Casimir bounds for a Heisenberg magnet on an infinite decorated chain of five sites per cell

Site i has spin sᵢ and spin vector Sᵢ (ħ = 1). H is the sum of h over all shifts of the site numbers by multiples of 5. Enclose the ground-state energy per cell, e₀, for
  (a) h = S₁·S₂ + S₁·S₆ + 2S₂·S₅ + 2S₂·S₆ + 2S₃·S₄ + 2S₃·S₇ + S₄·S₅ + S₄·S₁₀, with all spins 1/2
  (b) h = S₁·S₂ + S₁·S₆ + S₂·S₅ + 2S₂·S₆ + S₃·S₄ + S₃·S₇ + 2S₄·S₅ + S₄·S₁₀, with spin 5/2 on sites 1, 4 and 5; 1/2 on sites 2 and 3

Bounds are rounded outwards (lower ones down, upper ones up). Percentages come from the rounded numbers as printed.

(a) Giving each term its own lowest eigenvalue, e₀ ≥ −9. Larger blocks can do better, and the addition of angular momenta solves some of them. Translates of a term count as the same term.

If the spins of two groups of sites add up to p ≥ q, the scalar product of their spin vectors is at least −q(p + 1). Allowing stars (a site with some of its neighbours), write h as the sum of the left sides in
  (1/2)S₂·S₅ ≥ −(1/2)·(1/2)·(3/2) = −3/8
  (1/2)S₃·S₄ ≥ −3/8
  (1/2)S₆·(S₁ + S₂ + S₁₁) ≥ −(1/2)·(1/2)·(5/2) = −5/8
  (1/2)S₇·(S₃ + S₁₀ + S₁₁) ≥ −5/8
  S₇·(S₃ + S₆ + S₁₀ + S₁₁) ≥ −(1/2)·3 = −3/2
  (1/2)S₃·(S₄ + S₇) ≥ −(1/2)·(1/2)·2 = −1/2
  S₄·(S₃ + S₅ + S₁₀) ≥ −(1/2)·(5/2) = −5/4
The shared terms add up: 1/2 + 1/2 + 1 = 2 for S₂·S₅, S₃·S₄, S₂·S₆; (1/2)·2 = 1 for S₁·S₆; 1/2 + 1 + 1/2 = 2 for S₃·S₇. So e₀ ≥ −21/4 = −5.25.

Over all pairs of a group with total spin S, Σ Sᵢ·Sⱼ = [S(S+1) − Σ sᵢ(sᵢ+1)]/2. Allowing fully connected groups, write h as the sum of the left sides in
  S₃·S₄ ≥ −(1/2)·(3/2) = −3/4
  S₇·(S₃ + S₁₀) ≥ −(1/2)·2 = −1
  S₇·(S₃ + S₁₀ + S₁₁) ≥ −5/4
  S₄·(S₃ + S₅ + S₁₀) ≥ −5/4
  S₁·S₂ + S₁·S₆ + S₂·S₆ ≥ (3/4 − 3·(3/4))/2 = −3/4
Here 1 + 1 = 2 for S₃·S₄, S₃·S₇, S₂·S₅, S₂·S₆. So e₀ ≥ −5. Allowing bipartite blocks (two groups with every bond between them) gains nothing.

For an upper bound, take the state, repeated every ten sites, with
  S₄ + S₇ (spin 1) and S₃ + S₁₀ (spin 1) coupled to spin 0, with scalar product −2
  S₈ + S₁₅ (spin 1) and S₉ + S₁₂ (spin 1) coupled to spin 0, with scalar product −2
  the singlet S₁·S₆ = −3/4
In a group of sites at its largest spin p, Sᵢ acts as sᵢ/p times the group's spin, and an inner bond gives sᵢsⱼ. A bond between separate factors of the state gives ⟨Sᵢᶻ⟩⟨Sⱼᶻ⟩. Two cells give e₀ ≤ [−3/4 + 2·(−1/2) + 2·(−1/2) + 2·(−1/2) − 1/2 + 2·(−1/2) + 2·(−1/2) + 2·(−1/2) − 1/2]/2 = −31/8 = −3.875.

Hence −5 ≤ e₀ ≤ −3.875, a gap of 29% of the trial energy's depth below the spectrum's mean (at 0).

(b) Term by term, e₀ ≥ −89/2.

Allowing stars, write h as the sum of the left sides in
  (1/2)S₆·S₂ ≥ −(1/2)·(1/2)·(7/2) = −7/8
  S₄·S₅ ≥ −(5/2)·(7/2) = −35/4
  (1/2)S₆·(S₁ + S₂ + S₇ + S₁₁) ≥ −(1/2)·(5/2)·7 = −35/4
  (1/2)S₇·(S₃ + S₁₀ + S₁₁) ≥ −(1/2)·(1/2)·(13/2) = −13/8
  (1/2)S₇·(S₃ + S₆ + S₁₀ + S₁₁) ≥ −(1/2)·(1/2)·9 = −9/4
  S₄·(S₃ + S₅ + S₁₀) ≥ −(5/2)·(13/2) = −65/4
Here 1/2 + 1/2 + 1/2 + 1/2 = 2 for S₂·S₆; 1 + 1 = 2 for S₄·S₅; (1/2)·2 = 1 for S₁·S₆; 1/2 + 1/2 = 1 for S₁·S₂, S₃·S₇, S₂·S₅. So e₀ ≥ −77/2 = −38.5.

Allowing fully connected groups, write h as the sum of the left sides in
  S₄·S₅ ≥ −35/4
  S₇·(S₃ + S₁₀ + S₁₁) ≥ −(1/2)·(13/2) = −13/4
  S₄·(S₃ + S₅ + S₁₀) ≥ −65/4
  S₁·S₂ + S₁·S₆ + S₂·S₆ ≥ (3/4 − 2·(35/4) − 3/4)/2 = −35/4
Here 1 + 1 = 2 for S₄·S₅, S₂·S₆. So e₀ ≥ −37. Allowing bipartite blocks gains nothing.

For an upper bound, take the state, repeated every ten sites, with
  S₁₁ and S₇ coupled to spin 2 up, with scalar product −7/4 and ⟨S₇ᶻ⟩ = −1/3, ⟨S₁₁ᶻ⟩ = 7/3
  S₁₂ and S₈ + S₁₆ (spin 3) coupled to spin 5/2 down, with scalar product −2 and ⟨S₈ᶻ⟩ = −10/21, ⟨S₁₂ᶻ⟩ = 5/14, ⟨S₁₆ᶻ⟩ = −50/21
  S₅ + S₁₀ (spin 5) and S₄ coupled to spin 5/2 down, with scalar product −15 and ⟨S₄ᶻ⟩ = 25/14, ⟨S₅ᶻ⟩ = ⟨S₁₀ᶻ⟩ = −15/7
  S₃ᶻ = −1/2, S₉ᶻ = 5/2
The moments follow from a rule: if spins p and q are coupled to total spin S with Sᶻ = S, the first has the mean z component [S(S+1) + p(p+1) − q(q+1)]/(2S + 2). Two cells give e₀ ≤ [(7/3)·(5/14) + (7/3)·(−50/21) + (5/14)·(−15/7) + 2·(−5/3) + (−1/2)·(25/14) + (−1/2)·(−1/3) + 2·(−15/2) − 15/2 + (−50/21)·(−1/3) + (−50/21)·(7/3) + (−1/3)·(−15/7) + 2·(−7/4) + (−10/21)·(5/2) − 1/3 + 2·(5/2)·(−15/7) + (5/2)·(−15/7)]/2 ≤ −28.5949.

Hence −37 ≤ e₀ ≤ −28.5949, a gap of 29% of the trial energy's depth below the spectrum's mean (at 0).